Sharing out the kinetic energy in HeH₄⁵⁺ as a square pyramid

Nuclei 1–4 (charge 1) are at height z = 0, 1.4 from the z axis, at azimuths 0°, 90°, 180° and 270°; nucleus 5 (charge 2) is at (0,0,1.6). They are held fixed. An electron in ℝ³, at distances r₁, …, r₅ from them, has H = −½Δ − 1/r₁ − 1/r₂ − 1/r₃ − 1/r₄ − 2/r₅ in atomic units. How well do fragments of fewer than 5 nuclei bound its ground energy E from below?

Bounds are rounded outwards (lower ones down, upper ones up). Gaps, and the percentages of them closed, come from the printed bounds.

The point group C₄v makes the sites within {1–4} equivalent. The distances are
site | to 1 | to 2 | to 3 | to 4 | to 5
1 | 0 | 1.98 | 2.8 | 1.98 | 2.13
5 | 2.13 | 2.13 | 2.13 | 2.13 | 0

If H is an average of Hamiltonians with charges on fewer sites, E is at least the average of their ground energies, since H's ground state is a trial state for each of these fragments. If each fragment's weight is shared among its images under C₄v, it's enough to match the total charges 4 on {1–4} and 2 on {5}. Single atoms do best with charge 6 each and the weights 2/3 and 1/3, which gives E ≥ −18. For more sites, a search with linear programs picks weights, and charges in steps of 0.5. Pairs are certified in spheroidal coordinates, larger fragments by Birman–Schwinger.

With nearest-neighbour pairs:
−½Δ − 3/r₁ − 3/r₂ (sites 1.98 apart) ≥ −6.128, weight 1/3
−½Δ − 3/r₁ − 3/r₅ (sites 2.13 apart) ≥ −5.993, weight 2/3
The charges add up: (1/3)(6) + (2/3)(3) = 4 on {1–4}; (2/3)(3) = 2 on {5}. So E ≥ −(1/3)(6.128) − (2/3)(5.993) ≥ −6.038.

With all pairs:
−½Δ − 3/r₁ − 3/r₃ (sites 2.8 apart) ≥ −5.589, weight 1/3
−½Δ − 3/r₁ − 3/r₅ (sites 2.13 apart) ≥ −5.993, weight 2/3
The charges add up: (1/3)(6) + (2/3)(3) = 4 on {1–4}; (2/3)(3) = 2 on {5}. So E ≥ −(1/3)(5.589) − (2/3)(5.993) ≥ −5.859.

With triples:
−½Δ − 2/r₁ − 2/r₃ − 2/r₅ (sites 2.8, 2.13, 2.13 apart) ≥ −4.053, weight 1
Its images average to H, so E ≥ −4.053.

With quadruples:
−½Δ − 1.5/r₁ − 1/r₂ − 1.5/r₃ − 2/r₅ (sites 1.98, 2.8, 2.13, 1.98, 2.13, 2.13 apart) ≥ −3.993, weight 1
Its images average to H, so E ≥ −3.993.

All 5 nuclei together, with 17 Sturmian shells each, give −3.963 ≤ E ≤ −3.949 in 3.1 s. Gaps are measured from −3.949.
fragments | site sets tried | lower | gap/(−E) | previous gap closed | added time
atoms | 2 | −18 | 356% | – | –
nearest-neighbour pairs | 2 | −6.038 | 53% | 85% | 0.2 s
all pairs | 3 | −5.859 | 48% | 9% | 80 ms
triples | 3 | −4.053 | 2.6% | 95% | 5.3 s
quadruples | 2 | −3.993 | 1.1% | 58% | 5.7 s
About 29% of the last gap is slack in the fragments' own floors, judging by uncertified energies.

By weight, the chosen pairs are 2.35 apart, against 2.20 over all 10 pairs. Searching again without one pair and its equivalents takes −5.859 to −8.717 for {1,5} and −6.038 for {1,3}. The pair bound lets each fragment choose its own state, with these uncertified moments:
state | ⟨−½Δ⟩ | ⟨1/r⟩ at 1–4 | ⟨1/r⟩ at 5
{1,3}, charges 3, 3 | 4.41 | 1.67 | –
{1,5}, charges 3, 3 | 4.19 | 1.70 | 1.70
all 5 | 1.8 | 0.518 | 1.84
On average they pay 4.26 of kinetic energy for 10.1 of attraction, where the real state pays 1.8 for 5.7.

The nuclei repel by at least 6.497, so the −6.038 from nearest-neighbour pairs, unlike the atoms' bound, puts this geometry above −2, the energy of He⁺ and 4 distant bare nuclei.